Spectral gap of a quantum graph with twelve vertices and twelve wires

The wires are BI, EJ of length 1; AB, AD, AH, BC, CE, CF, EG, FG, FK, GL of length 2. The Hamiltonian is −d²/dx², with ψ continuous and outgoing slopes that add up to zero at each vertex, so λ₁ = 0. Bound the gap λ₂. Does deleting a wire raise it or lower it?

Bounds are rounded outwards (lower ones down, upper ones up). Percentages and ratios come from the printed bounds.

Cutting AB, AD, AH, BC, BI, EJ, FK or GL disconnects the graph, so rearrangement compares it only with an interval of the same length 22 (Nicaise): λ₂ ≥ π²/484 ≥ 0.0203.

From above, take ψ linear on each wire, with A = 10, B = 5, C = −2, D = 11, E = −5, F = −5, G = −6, H = 11, I = 5, J = −5, K = −6, L = −7.

wire | ℓ | ∫ψ′² | ∫ψ | ∫ψ²
AB | 2 | 25/2 | 15 | 350/3
AD | 2 | 1/2 | 21 | 662/3
AH | 2 | 1/2 | 21 | 662/3
BC | 2 | 49/2 | 3 | 38/3
BI | 1 | 0 | 5 | 25
CE | 2 | 9/2 | −7 | 26
CF | 2 | 9/2 | −7 | 26
EG | 2 | 1/2 | −11 | 182/3
EJ | 1 | 0 | −5 | 25
FG | 2 | 1/2 | −11 | 182/3
FK | 2 | 1/2 | −11 | 182/3
GL | 2 | 1/2 | −13 | 254/3
all | 22 | 49 | 0 | 2818/3

Its mean is zero, so λ₂ ≤ 49/(2818/3) = 147/2818 ≤ 0.05217.

On all such functions, ∫ψ′² − 0.051∫ψ² has the diagonal (1.398, 1.915, 1.398, 0.466, 1.915, 1.398, 1.398, 0.466, 0.983, 0.983, 0.466, 0.466) and the off-diagonals −1.0085 for ℓ = 1 and −0.517 for ℓ = 2. Of its pivots 1.40, 1.72, 1.24, 0.251, 1.70, 1.15, 0.946, 0.062, −0.794, 0.330, 0.192, 0.015, one is negative, so these functions' gap exceeds 0.051. The rest of a general ψ vanishes at the vertices, adds its energy without a cross term, and costs at least π²/4. By Cauchy–Schwarz, 1/λ₂ ≤ 1/0.051 + 4/π², so λ₂ ≥ 0.04996. Dividing the wires into equal elements, the same two arguments give:

length | nodes | lower | upper | width/upper | time
1 | 22 | 0.05087 | 0.05114 | 0.53% | 1 ms
1/2 | 44 | 0.050908 | 0.050975 | 0.13% | 2 ms
1/4 | 88 | 0.050917 | 0.050934 | 0.033% | 4 ms
1/8 | 176 | 0.0509196 | 0.0509239 | 0.0084% | 20 ms

On a wire of length ℓ, a solution of energy k² is fixed by its end values, which allows an exact count. The number of levels below k² is Σ⌊kℓ/π⌋ plus the number of negative Gaussian pivots of the vertex matrix with diagonal Σ cot kℓ and off-diagonals −1/sin kℓ.

Here every kℓ is below π, so only the pivots count.

k | pivots, A to L | count
0.22565 | 6.19, 7.63, 5.50, 1.11, 7.52, 5.10, 4.18, 0.261, −3.82, 1.44, 0.831, 0.00022 | 1
0.22566 | 6.19, 7.63, 5.50, 1.11, 7.52, 5.10, 4.18, 0.261, −3.82, 1.44, 0.831, −0.00018 | 2

The count alone gives 0.0509179 ≤ λ₂ ≤ 0.0509225, and its lower bound is 2.5 times the first one. The elements' best lower bound is sharper, so in all 0.0509196 ≤ λ₂ ≤ 0.0509225.

Deleting a wire removes both a connection and some length. The same count is repeated for each wire that lies on a loop.

deleted | trial ψ at its vertices | new λ₂ ≥ | new λ₂ ≤ | change of midpoint
CE | −2, −5 | 0.037619 | 0.037620 | −26%
CF | −2, −5 | 0.034953 | 0.034955 | −31%
EG | −5, −6 | 0.048300 | 0.048301 | −5.1%
FG | −5, −6 | 0.050507 | 0.050508 | −0.81%

Among these, the largest fall is 31%, for CF.